Boundary terms in a cluster bound for the Hubbard model on a chain with four-rings and four sites per cell at n = 3/4

Spin-½ electrons move on an infinite one-dimensional lattice with sites A, B, C and D in each cell. Each cell's bonds, with the far end's cell offset in brackets, are of four types:
  α: A–D
  β: B–C, C–B(1)
  γ: B–D
  δ: B–D(1), D–B(1)
Coordination numbers are 1 for A, 5 for B, 2 for C, and 4 for D.

  H = −Σ_bonds t T_ij + Σ_sites U d_i,

with T_ij = Σ_σ (c†_iσ c_jσ + h.c.), n_i = n_i↑ + n_i↓ and d_i = n_i↑ n_i↓. Here t = 1 and U = 2. There are n = 3/4 electrons per site, or 3 per cell, and e is the ground-state energy per site.

Take the clusters I = B0 C0 D0 B1 and II = A0 B0 C0 D0, with sites numbered 1 to 4 in that order. Sites are named by position, so B1 is site B of cell 1. Which equalities between the means of equivalent operators raise their lower bound on e most, starting from equal weights?

Bounds are rounded outwards (lower ones down, upper ones up). Gaps and percentages come from the printed numbers.

Averaging a ground state over the lattice's symmetries keeps its energy and gives equivalent terms equal means. So if a cluster operator h has the same total coefficient, for each type of term, as one cell of H − μ Σ n_i, then 4e − 3μ = ⟨h⟩, which is at least the lowest level λ of h over all sectors of particle number and Sᶻ. Each bound has its own best μ, and a cluster's means refer to a mixture of the lowest states of h with the right density. Cluster I has the bonds β 12 24, γ 13, δ 34. Cluster II has the bonds α 14, β 23, γ 24. Equal weights on all their symmetric copies give
  h on I = −(2/3)(T_12 + T_24) − 0.5 T_13 − 2 T_34 + (2/3)(d_1 + d_4) + (d_2 + d_3) − μ[(1/3)(n_1 + n_4) + 0.5(n_2 + n_3)],
  h on II = −T_14 − (2/3) T_23 − 0.5 T_24 + 2 d_1 + (2/3) d_2 + (d_3 + d_4) − μ[n_1 + (1/3) n_2 + 0.5(n_3 + n_4)],
and, adding the two λ, e ≥ −1.7363 at μ ≈ −0.27. The largest sector has 36 states. Some of the means that should agree are (uncertified)
  d_1 in I 0.063, d_4 in I 0.226, d_2 in II 0.133;
  d_3 in I 0.177, d_4 in II 0.153;
  T_12 in I 1.264, T_24 in I 0.376, T_23 in II 1.335;
  T_13 in I 0.170, T_24 in II 1.000;
  n_1 in I 0.699, n_4 in I 0.997, n_2 in II 0.817;
  n_2 in I 0.605, n_3 in II 0.667;
  n_3 in I 0.898, n_4 in II 0.878.

Upper bounds come from trial states. Uncorrelated sites, filled at random so as to minimize just the on-site terms, have energy 0. A Hartree–Fock state (local spins up to 0.22, a net spin of 0.09 per site) gives e ≤ −0.9966. Matrix-product states of bond dimension 16, 40 and 100 give e ≤ −0.9754, −1.0157 and −1.0332. A gap is the distance from a lower bound to −1.0332, relative to the energy 1.0332 gained over the uncorrelated sites.

If operators F and G are equivalent in the lattice, a multiple of F − G may be added to h, and the best one forces ⟨F⟩ = ⟨G⟩. We write S_i for the spin at i, X_ij = Σ_σ (c†_iσ c_jσ + h.c.) n_i,−σ and Y_ij = Σ_σ (c†_iσ c_jσ + h.c.)(n_i,−σ − n_j,−σ)². For the five types of operator whose means disagree most, among simple ones on up to three orbitals, imposing just the most violated relation gives
  n_4 T_12 in I − n_1 T_24 in I, with mean 0.966: e ≥ −1.6981;
  T_23 in II − T_24 in I, with mean 0.959: e ≥ −1.6763;
  T_24 in II − T_13 in I, with mean 0.830: e ≥ −1.6986;
  Y_23 in II − Y_24 in I, with mean 0.623: e ≥ −1.7209;
  n_3 T_24 in II − n_2 T_13 in I, with mean 0.565: e ≥ −1.7135.
Each step below makes such trials and keeps the best, reoptimizing all coefficients. An arrow is a translation, and ~ another symmetry.
step | F | G | their sites | ⟨F⟩, ⟨G⟩ before | both after | lower bound | its rise as a share of the starting gap
1 | T_23 in II | T_24 in I | B0 C0 ~ C0 B1 | 1.335, 0.376 | 0.774 | −1.6763 | 8.5%
2 | T_24 in II | T_13 in I | B0 D0 → B0 D0 | 1.088, 0.029 | 0.412 | −1.6112 | 9.3%
3 | T_23 in I | T_34 in II | C0 D0 → C0 D0 | 0.773, −0.071 | 0.355 | −1.5912 | 2.8%
4 | n_4 in I | n_1 in I | B1 → B0 | 0.903, 0.470 | 0.917 | −1.5775 | 1.9%
5 | Y_12 in I | Y_23 in II | B0 C0 → B0 C0 | 0.641, 0.064 | 0.392 | −1.5686 | 1.3%
6 | n_4 in II | n_3 in I | D0 → D0 | 1.031, 0.824 | 0.916 | −1.5585 | 1.4%
7 | T_12 in I | T_24 in I | B0 C0 ~ C0 B1 | 1.018, 0.625 | 0.768 | −1.5562 | 0.3%
8 | X_42 in I | X_23 in II | B1 C0 ~ B0 C0 | 0.337, 0.154 | 0.318 | −1.5510 | 0.7%
9 | X_14 in I | X_41 in I | B0 B1 ~ B1 B0 | 0.264, 0.122 | 0.199 | −1.5417 | 1.3%
10 | X_13 in I | X_24 in II | B0 D0 → B0 D0 | 0.262, 0.099 | 0.209 | −1.5397 | 0.3%
11 | S_2·S_4 in I | S_2·S_3 in II | C0 B1 ~ B0 C0 | −0.057, −0.185 | −0.084 | −1.5348 | 0.7%
12 | X_24 in I | X_32 in II | C0 B1 ~ C0 B0 | 0.207, 0.065 | 0.148 | −1.5316 | 0.5%
13 | d_4 in I | d_2 in II | B1 → B0 | 0.140, 0.068 | 0.123 | −1.5223 | 1.3%
14 | X_23 in II | X_12 in I | B0 C0 → B0 C0 | 0.288, 0.217 | 0.284 | −1.5218 | 0.1%
15 | X_32 in I | X_43 in II | D0 C0 → D0 C0 | 0.291, 0.230 | 0.268 | −1.5200 | 0.3%

At step 6 the largest mismatch, 0.295 between n_4 in I and n_2 in II, would have gained 0.0009, against 0.0101 for the one kept. Steps 3, 5, 8, 9, 10, 11, 12, 14 and 15 bring in operators that h did not contain. Rounded to three decimals, the final certificate, at μ = 0.054, adds to h
  0.646(T_23 in II − T_24 in I) + 0.351(T_24 in II − T_13 in I) + 0.058(T_23 in I − T_34 in II) + 0.478(n_4 in I − n_1 in I) + 0.071(Y_12 in I − Y_23 in II) + 0.369(n_4 in II − n_3 in I) + 0.075(T_12 in I − T_24 in I) + 0.002(X_42 in I − X_23 in II) + 0.487(X_14 in I − X_41 in I) − 0.01(X_13 in I − X_24 in II) + 0.129(S_2·S_4 in I − S_2·S_3 in II) + 0.184(X_24 in I − X_32 in II) + 0.681(d_4 in I − d_2 in II) + 0.062(X_23 in II − X_12 in I) + 0.237(X_32 in I − X_43 in II).
With 0, 1, 2, … electrons the lowest levels are about 0.00, −2.65, −4.989, −4.990, −4.990, −4.985, −4.44, −0.81, 3.10 on I; 0.00, −0.89, −1.252, −1.253, −1.253, −1.230, −0.26, 1.76, 4.47 on II. The proved minima give e ≥ [−4.9901 − 1.2529 + 0.054 × 3]/4 ≥ −1.5203. A separate certificate, not shown, has less rounded coefficients, and its own minima over all particle numbers give −1.5200.

Optimizing the weights of H's terms imposes 11 relations and gives −1.5295. Whole families, with P_ij = c†_i↑ c†_i↓ c_j↓ c_j↑ + h.c., S_ij = ½ c†_i σ c_j + h.c. (σ being the Pauli matrices) and R_kij = c†_k↑ c†_k↓ (c_i↓ c_j↑ + c_j↓ c_i↑) + h.c., add to that:
family | more relations | lower bound | share of that gap closed
+ X_ij | 9 | −1.5141 | 3.1%
+ T_ij | 1 | −1.5174 | 2.4%
+ Y_ij | 4 | −1.5180 | 2.3%
+ n_k T_ij | 4 | −1.5235 | 1.2%
+ S_k·S_ij | 4 | −1.5237 | 1.2%
+ S_i·S_j | 4 | −1.5255 | 0.8%
+ R_kij | 4 | −1.5270 | 0.5%
+ n_i d_j | 9 | −1.5270 | 0.5%
+ d_k T_ij | 4 | −1.5276 | 0.4%
+ P_ij | 4 | −1.5281 | 0.3%
+ n_i n_j | 4 | −1.5285 | 0.2%
+ n_k S_i·S_j | 4 | −1.5287 | 0.2%
+ d_i d_j | 4 | −1.5288 | 0.1%
+ the families on up to two orbitals together | 39 | −1.5120 | 3.5%
+ the families on up to three orbitals together | 64 | −1.5109 | 3.7%
The first eight families' largest mismatches at the optimized weights are X_32 in I 0.344 against X_43 in II −0.048; T_23 in I 0.767 against T_34 in II −0.154; Y_23 in I 0.404 against Y_34 in II −0.051; n_1 T_23 in I 0.411 against n_2 T_34 in II −0.184; S_3·S_24 in II 0.014 against S_2·S_13 in I −0.119; S_2·S_3 in II −0.027 against S_1·S_2 in I −0.114; R_213 in I 0.124 against R_324 in II −0.006; n_3 d_4 in II 0.062 against n_2 d_3 in I 0.037.
The families d_k S_i·S_j and n_k n_i n_j, with five relations in all, gain next to nothing alone and have no row. The last row took 0.5 s from a warm start, and the 15 chosen relations reach 96% of its gain over their starting point.

The gap 0.4777 of the best bound splits among the terms of H by the difference of their uncertified means:
term | coefficient per site | mean in the bound | in the best trial state | part of the gap
d_i on A | 0.5 | 0.122 | 0.056 | −0.033
d_i on B | 0.5 | 0.113 | 0.114 | 0.001
d_i on C | 0.5 | 0.026 | 0.046 | 0.010
d_i on D | 0.5 | 0.167 | 0.131 | −0.018
T_ij on α bonds | −0.25 | 1.681 | 1.307 | 0.094
T_ij on β bonds | −0.5 | 0.774 | 0.845 | −0.036
T_ij on γ bonds | −0.25 | 0.559 | 0.453 | 0.027
T_ij on δ bonds | −0.5 | 1.555 | 0.689 | 0.433

Result: −1.5109 ≤ e ≤ −1.0332, a gap of 46%. The lower bound comes from adding the families on up to three orbitals together, by a separate certificate that is not shown. The best mean-field energy found, −0.9966, is too high by 0.0366 to 0.5143.